Ground-state bootstrap of two coupled Kerr oscillators

Bosonic modes a and b have, with no cut-off on the number of quanta,
  H = a†²a² + b†²b² + 0.5(a†b + b†a) − 2(a†²b + b†a²).
Bound its lowest eigenvalue E₀ on both sides.

Bounds, including derived ones, are rounded outwards (lower ones down, upper ones up). Widths and growth factors come from the printed numbers, and keep two significant digits.

Means are taken in a ground state, averaged over complex conjugation, so they are real. The equations of motion are
  [a, H] = 2a†a² − 4a†b + 0.5b
  [b, H] = 2b†b² − 2a² + 0.5a
Stationarity, ⟨[O, H]⟩ = 0, gives
  O = a: 2⟨a†a²⟩ − 4⟨b†a⟩ + 0.5⟨b⟩ = 0
  O = b: 2⟨b†b²⟩ − 2⟨a²⟩ + 0.5⟨a⟩ = 0
  O = a²: 4⟨a†a³⟩ − 8⟨a†ab⟩ + 2⟨a²⟩ + ⟨ab⟩ − 4⟨b⟩ = 0
  O = a†b: −2⟨a†b†a²⟩ + 2⟨b†²ab⟩ − 2⟨a†a²⟩ + 4⟨b†ab⟩ + 0.5⟨a†a⟩ − 0.5⟨b†b⟩ = 0
  O = ab: 2⟨a†a²b⟩ + 2⟨b†ab²⟩ − 2⟨a³⟩ − 4⟨b†²a⟩ + 0.5⟨a²⟩ + 0.5⟨b²⟩ = 0
No operator lowers the ground energy, so ⟨O†[H, O]⟩ ≥ 0:
  O = a: −2⟨a†²a²⟩ + 4⟨b†a²⟩ − 0.5⟨b†a⟩ ≥ 0
  O = a†: 2⟨a†²a²⟩ − 4⟨b†a²⟩ + 4⟨a†a⟩ + 0.5⟨b†a⟩ ≥ 0
  O = b: −2⟨b†²b²⟩ + 2⟨b†a²⟩ − 0.5⟨b†a⟩ ≥ 0
  O = b†: 2⟨b†²b²⟩ − 2⟨b†a²⟩ + 0.5⟨b†a⟩ + 4⟨b†b⟩ ≥ 0
  O = a†a: 8⟨b†a²⟩ − 0.5⟨b†a⟩ ≥ 0
  O = a†b: 2⟨a†²b†a²b⟩ − 2⟨a†b†²ab²⟩ + 2⟨a†b†a³⟩ − 4⟨b†²a²b⟩ − 0.5⟨a†b†a²⟩ + 4⟨a†b†ab⟩ + 0.5⟨b†²ab⟩ − 2⟨b†²b²⟩ + 2⟨b†a²⟩ − 0.5⟨b†a⟩ ≥ 0

For a short certificate, H equals −8.95 + v†Gv, where the positive pivots of G's Gaussian elimination show that it is a sum of squares:
  v = (a², b†b, a†a, b, a, b†, a†, 1), G = [0.8962, 0, 0, −2, −0.12, 0, 0, −0.0307; 0, 1, 0, 0.2111, 0.1731, −0.2111, −0.1731, −2.852; 0, 0, 0.1038, −0.0194, 0.02439, 0.0194, 0.09561, −0.2139; −2, 0.2111, −0.0194, 4.63463, 0.4302, 0, −0.0187, −0.391; −0.12, 0.1731, 0.02439, 0.4302, 0.1926, 0.0187, 0.0307, −0.4259; 0, −0.2111, 0.0194, 0, 0.0187, 0.06937, 0.0698, 0.6021; 0, −0.1731, 0.09561, −0.0187, 0.0307, 0.0698, 0.1314, 0.33029; −0.0307, −2.852, −0.2139, −0.391, −0.4259, 0.6021, 0.33029, 8.74923], pivots ≈ 0.90, 1.0, 0.10, 0.12, 0.0027, 0.0023, 0.0020, 0.074
So E₀ ≥ −8.95.

By themselves, squares O†O with O above degree 2 add nothing, since their leading terms can't cancel. They count in the rows that impose both ⟨O†O⟩ ≥ 0 and ⟨O†[H, O]⟩ ≥ 0. The table has the least and greatest ⟨H⟩ that the constraints allow, for all O up to a degree, from exactly checked semidefinite duals. The width between them is relative to 1.63, the best upper bound's gain over the best coherent state, whose energy is about −6.615.

constraints | free moments | lower | upper | width | seconds
squares only | 37 | −8.326 | none | — | 0.06
both, degree 2 | 55 | −8.314 | −0.41 | 4.8 | 0.2
both, degree 3 | 126 | −8.24419 | −7.04 | 0.74 | 2
both, degree 4 | 236 | −8.2438543 | −8.243827 | 1.7×10⁻⁵ | 30

A trial state with 30 oscillator states a mode gives E₀ ≤ −8.2438464. With constraints left out at degree 3, each bound's distance from the opposite end of the best interval, [−8.2438543, −8.2438464], grows by the factor in brackets:

restriction | lower | upper
O above degree 2 only annihilates | −8.301 (×170) | −1.13 (×5.9)
O above degree 2 has at most one creation operator | −8.2476 (×11) | −1.45 (×5.6)
no O above degree 2 mixes modes | −8.261 (×50) | −2.11 (×5.1)
⟨O†[H, O]⟩ ≥ 0 only to degree 2, stationarity kept | −8.2452 (×3.9) | −1.54 (×5.6)
⟨O†O⟩ only to degree 2 | −8.289 (×130) | −2.10 (×5.1)

With ⟨H⟩ at most the trial state's energy, the constraints bound other means, beside uncertified values.

mean of | certified at degree 3 | an optimum with squares only
a†a | [3.6420, 3.6436] | 3.71
b†b | [2.8039, 2.8057] | 2.81
a†²a² | [12.282, 12.295] | 12.30
a† + a | [−3.6003, −3.5976] | −3.45
a†² + a² | [5.5620, 5.5694] | 4.83
a†b + b†a | [−5.9947, −5.9896] | −5.82
a†b† + ab | [−3.5524, −3.5439] | −2.71
a†b†ab | [9.1085, 9.1166] | 9.46

The best coherent state, rounded to a = −1.8 and b = 1.6, gives E₀ ≤ −6.564. The ratio ⟨a†²a²⟩/⟨a†a⟩² is in [0.9251, 0.9270], so the number distribution is narrower than Poisson's. The variance of a + a† is in [0.883, 0.914], below the vacuum's 1. The covariance of a†a and b†b is negative, in [−1.115, −1.095].